Two electrons in a row of four wells, in one dimension

Two electrons (ħ = m = 1) move in the continuum on the whole line, in the potential v(x) = −4.5/cosh²((x + 4.5)/0.75) − 4/cosh²((x + 1.5)/0.75) − 4.5/cosh²((x − 1.5)/0.75) − 4.5/cosh²((x − 4.5)/0.75). They have the softened Coulomb repulsion w(r) = 2/√(r² + 0.25). E is the lowest singlet, and E′ the lowest triplet.

Bounds, including those on v and orbital energies, are rounded outwards (lower ones down, upper ones up). Tabulated gaps come from the printed numbers.

Cutting the line at ±8 with Neumann conditions can only lower E, and v ≥ −0.002 outside. With one or two electrons out there, their repulsion dropped and the rest bounded as below, the energy is at least −2.937 − 0.002 = −2.939 or −2 × 0.002 = −0.004. So a lower bound for |x| < 8 holds on the whole line, up to −2.939.

Inside the cuts, orbitals 1 to 3 have energies of at least −2.937, −2.909, −2.895. Dropping w gives E ≥ −2 × 2.937 = −5.874.

A preliminary trial state gives E ≤ −5.59. Bazley's inequality w ≥ P[P(w + c)⁻¹P]⁻¹P − c holds for any projection P and shift c > 0. If P keeps the orbital products with energy under the cutoff −5.59 + c, all others stay at or above −5.59, and a finite matrix gives the bound. For the orbitals (1,1) alone, ⟨w⟩ ≈ 1.899 would become 1/0.7942 − 0.1 ≈ 1.159 at c = 0.1. The cutoff −5.49 keeps six singlets and gives −5.599. The final trial state's main configurations in the first eight orbitals have these uncertified weights.
orbitals | energy | in that matrix's lowest state | in the final trial state
(1,2) | −2.937 − 2.909 = −5.846 | 0.5356 | 0.5339
(2,3) | −2.909 − 2.895 = −5.804 | 0.4576 | 0.4591
(2,2) | −2 × 2.909 = −5.818 | 0.0033 | 0.0033
(1,3) | −2.937 − 2.895 = −5.832 | 0.0018 | 0.0018
(3,3) | −2 × 2.895 = −5.790 | 0.0011 | 0.0011
(1,1) | −2 × 2.937 = −5.874 | 0.0006 | 0.0006
all others | – | under 0.0005 | 0.0002

Rayleigh–Ritz with walls at ±8 gives upper bounds, and gaps are relative to w's effect, 0.276.
c | cutoff | Neumann states | lower | upper | gap | time
0.1 | −5.49 | 6 | −5.59872 | −5.59778 | 0.34% | 70 ms
2 | −3.59 | 15 | −5.598023 | −5.597939 | 0.030% | 70 ms
5 | −0.59 | 64 | −5.5980128 | −5.5980060 | 0.0025% | 80 ms
So −5.5980128 ≤ E ≤ −5.5980060. Even without w, the enclosures of the orbital energies would leave a gap of 2.4×10⁻⁶. Removing one electron leaves one electron in [−2.93638, −2.93637], costing 2.6616260 to 2.6616428.

The same method encloses the other state.
state | bound without w (inside the cuts) | main orbitals and weight | lower | upper | minus E
lowest triplet | −5.846 | (1,2), 54% | −5.5980128 | −5.5980060 | [−0.0000068, 0.0000068]

Other repulsions give:
w | E | E′ − E (≥ 0 by Lieb–Mattis)
0.2/√(r² + 0.25) | [−5.81602, −5.81600] | [0, 0.00003]
0.5/√(r² + 0.25) | [−5.77543, −5.77541] | [0, 0.00002]
1/√(r² + 0.25) | [−5.71365, −5.71363] | [0, 0.00002]
3/√(r² + 0.25) | [−5.48502, −5.48501] | [0, 0.00001]